Weighted clusters for the SU(4) Heisenberg model on the square-octagon lattice with centred squares, J = (1, 1, 1)

SU(4) spins, each with four colours, sit on the infinite square-octagon lattice with centred squares. Its 2D cell has five sites (A1 to A4, B), and A3(0,−1) is A3 shifted by (0,−1) cells. Each cell's ten bonds form three symmetry classes:
class 1, J₁ = 1: A1–A2, A1–A4, A2–A3, A3–A4 (making squares)
class 2, J₂ = 1: A1–A3(0,−1), A2–A4(1,0) (making dimers)
class 3, J₃ = 1: A1–B, A2–B, A3–B, A4–B (spokes, making four-arm stars)
H = Σ J Pᵢⱼ counts each bond once. Pᵢⱼ swaps two sites' colours. Bound the ground-state energy per site, e.

Bounds are rounded outwards (lower ones down, upper ones up). Gaps and percentages come from the printed numbers.

Let p₁, p₂, p₃ be the means of ⟨P⟩ over each class. Then e = 0.8 p₁ + 0.4 p₂ + 0.8 p₃. The contents of Young diagrams with at most four rows show p₂ ≥ −1 on a bond and 4p₁ + 4p₃ ≥ −5 on a square pyramid (B, A1, A3, A2, A4). Multiplying by 0.4 and 0.2 and summing gives e ≥ −1.4000.

Any state bounds e from above. These repeat a unit along the given cell vectors, perhaps with commuting or disjoint gates on top, so that interval arithmetic can evaluate them on the infinite lattice.
optimized unit | repeated by | e ≤
ten unentangled spins | (1,1) (1,−1) | 10⁻⁶
three 5-site clusters | (1,1) (1,−2) | −0.9208
three 5-site clusters joined by six 2-site gates | (1,1) (1,−2) | −0.9615

For Anderson's cluster bound, spread one cell's total couplings, 4 for p₁, 2 for p₂ and 4 for p₃, over the matching terms in a cluster, to make an operator W. Averaged over its symmetry copies, ⟨W⟩ = 5e in the ground state, so e ≥ λ/5 for its lowest eigenvalue λ. The weights can be tuned, and other terms added with weights that cancel over equivalent places, since neither changes that average. These are four of 28 clusters tried with tuned weights, each the best trade-off of bound and simplicity in its size range, except III, picked as a weaker contrast:
I, A1 with its four neighbours and one further site: A1, B, A3(0,−1), A3, A2, A4
II, A1 with its four neighbours and three further sites: A1, B, A3(0,−1), A3, A2, A4, A2(−1,0), A4(1,0)
III, a class-2 bond with its six neighbours: A1, A3(0,−1), B, B(0,−1), A2, A4, A2(0,−1), A4(0,−1)
IV, B with its four neighbours and four further sites: B, A1, A2, A3, A4, A1(0,1), A2(−1,0), A3(0,−1), A4(1,0)

The table has certified lower bounds on e, with the number of free weights in brackets. The gap is from a row's best bound to the best trial state's energy, relative to 1.4615, that state's depth below the infinite-temperature energy 0.5.
cluster | sites | bonds by class | equal weights | tuned weights | added pair terms | added three-site terms | gap | seconds
I | 6 | 4+1+4 | −1.3149 | −1.2625 (3) | −1.2593 (4) | −1.2593 (8) | 20% | 0.2
II | 8 | 4+3+4 | −1.2038 | −1.1836 (4) | −1.1591 (9) | −1.1497 (26) | 13% | 1
III | 8 | 4+1+6 | −1.6131 | −1.5734 (1) | none free | none free | 42% | 0.3
IV | 9 | 4+4+4 | −1.1459 | none free | none free | not run | 13% | 0.1
The 6 sites of I beat the 8 of III by 0.3141.

Number the sites of IV from 1 to 9. Equal weights put 1 for p₁ on 2–3, 2–5, 3–4, 4–5; 0.5 for p₂ on 2–8, 3–9, 4–6, 5–7; 1 for p₃ on 1–2, 1–3, 1–4, 1–5. For the Young diagrams [3,2,2,2], [4,2,2,1], [3,3,2,1], [4,3,1,1], [5,2,1,1], W's lowest levels are −5.7293, −5.6208, −5.6137, −5.4293, −5.2251, and no other sector goes below the least of them. Interval Cholesky factorization proves W ≥ −5.7294, so e ≥ −1.1459.

So −1.1459 ≤ e ≤ −0.9615, which is 0.9615 to 1.1459 below the unentangled state's 0.
uncertified mean | optimum of cluster IV | best trial state | difference × coefficient in e
p₁ | −0.4834 | −0.4642 | 0.0154
p₂ | −0.6610 | −0.0118 | 0.2597
p₃ | −0.6184 | −0.7318 | −0.0907
The last column adds up to 0.1844, which is cluster IV's gap.

Retuning cluster II, without added terms, at other values of J₃ gives these bounds, beside its uncertified means:
J₃ | e ≥ | p₁ | p₂ | p₃
0.25 | −0.8566 | −0.52 | −0.90 | −0.40
0.5 | −0.9523 | −0.50 | −0.86 | −0.53
0.75 | −1.0634 | −0.50 | −0.80 | −0.58
1.25 | −1.3105 | −0.50 | −0.67 | −0.65
1.5 | −1.4424 | −0.49 | −0.61 | −0.67
2 | −1.7168 | −0.49 | −0.50 | −0.70
Used as a trial state at another J₃, the original ground state has energy e + (0.8 p₃)(J₃ − 1), which can't be below that row's bound. Since e ≤ −0.9615, J₃ = 2 gives p₃ ≥ (−1.7168 + 0.9615)/0.8 ≥ −0.945 and J₃ = 0.25 gives p₃ ≤ (−0.8566 + 0.9615)/(−0.6) ≤ −0.174.